An electron in an orthorhombic nanocrystal with 22 facets

In nm, the crystal is cut out by z ≤ 5, x + y ≤ 8, x + z ≤ 8, y + z ≤ 7 and x + y + z ≤ 9, with their images under all sign changes. Bound the lowest eigenvalue λ of the continuum −∇² with hard walls, and the confinement energy 38.1λ/m meV for an effective mass of m = 0.067 electron masses.

Bounds are rounded outwards (lower ones down, upper ones up). Gaps, percentages and energies in meV come from the printed bounds.

facet | copies | corners | area | distance from (0, 0, 0) | copies×area/distance
z = 5 | 2 | (−3, −1, 5), (−2, −2, 5), (2, −2, 5), (3, −1, 5), (3, 1, 5), (2, 2, 5), (−2, 2, 5), (−3, 1, 5) | 22 | 5 | 44/5
x + y = 8 | 4 | (7, 1, −1), (2, 6, −1), (1, 7, 0), (2, 6, 1), (7, 1, 1), (8, 0, 0) | 12√2 | 4√2 | 12
x + z = 8 | 4 | (7, −1, 1), (8, 0, 0), (7, 1, 1), (3, 1, 5), (3, −1, 5) | 9√2 | 4√2 | 9
y + z = 7 | 4 | (−1, 7, 0), (−2, 6, 1), (−2, 2, 5), (2, 2, 5), (2, 6, 1), (1, 7, 0) | 19√2 | 7√2/2 | 152/7
x + y + z = 9 | 8 | (7, 1, 1), (2, 6, 1), (2, 2, 5), (3, 1, 5) | 12√3 | 3√3 | 32

The volume is 220/3 + 128 + 96 + 532/3 + 288 = 2288/3, and a ball of that volume has a lower level (Faber–Krahn), so λ ≥ 0.3072. A trial state that is constant on scaled copies of the surface gives λ ≤ π²Σ(area/distance)/(3×volume) ≈ π²×83.514/(3×762.67), at most 0.3603.

The section at height z or −z has the area S = 126 − 4z − 4z² for 0 ≤ z ≤ 1 and 152 − 36z + 2z² for 1 ≤ z ≤ 5. By Faber–Krahn in the plane it costs at least V = (2.4048255…)²π/S, so the lowest level of −f″ + Vf is a lower bound. With each slab's least V, integrate −f″ + Vf = 0.284f downwards from f(5) = 0:

down to z | largest S | V ≥ | −f′/f
4.75 | 26.13 | 0.695 | 4.03
4.5 | 30.50 | 0.595 | 2.05
4.25 | 35.13 | 0.517 | 1.40
4 | 40.00 | 0.454 | 1.07
3.75 | 45.13 | 0.402 | 0.867
3.5 | 50.50 | 0.359 | 0.728
3.25 | 56.13 | 0.323 | 0.624
3 | 62.00 | 0.293 | 0.542
2.75 | 68.13 | 0.266 | 0.473
2.5 | 74.50 | 0.243 | 0.414
2.25 | 81.13 | 0.223 | 0.361
2 | 88.00 | 0.206 | 0.313
1.75 | 95.13 | 0.190 | 0.269
1.5 | 102.5 | 0.177 | 0.227
1.25 | 110.13 | 0.164 | 0.186
1 | 118.0 | 0.153 | 0.146
0.75 | 120.8 | 0.150 | 0.109
0.5 | 123.0 | 0.147 | 0.072
0.25 | 124.8 | 0.145 | 0.037
0 | 126.0 | 0.144 | 0.0018

With no node and f still growing at the middle, λ ≥ 0.284. Among states even under x → −x, y → −y and z → −z, Liu's Crouzeix–Raviart bound (12911 faces) puts the first two levels above 0.308 and 0.825. Given the second, Lehmann–Goerisch turns each Ritz upper bound into a lower one, here with polynomials on 116 tetrahedra:

degree | functions | lower | upper | gap/upper | time
2 | 152 | 0.3210 | 0.3286 | 2.3% | 20 ms
3 | 512 | 0.32379 | 0.32411 | 0.099% | 50 ms
4 | 1216 | 0.323901 | 0.323980 | 0.024% | 0.1 s
6 | 4120 | 0.323934 | 0.323948 | 0.0043% | 0.6 s

With 0.323934 ≤ λ ≤ 0.323948, the energy is 184.207 to 184.216 meV, of which Faber–Krahn proves 95% and the slices 88%. The lowest level that is odd under x → −x lies in [0.60752, 0.60775], by the same method, so it is 161.25 to 161.40 meV higher. The lowest level that is odd under y → −y lies in [0.66170, 0.66189], by the same method, so it is 192.06 to 192.19 meV higher. The lowest level that is odd under z → −z lies in [0.70790, 0.70823], by the same method, so it is 218.33 to 218.54 meV higher.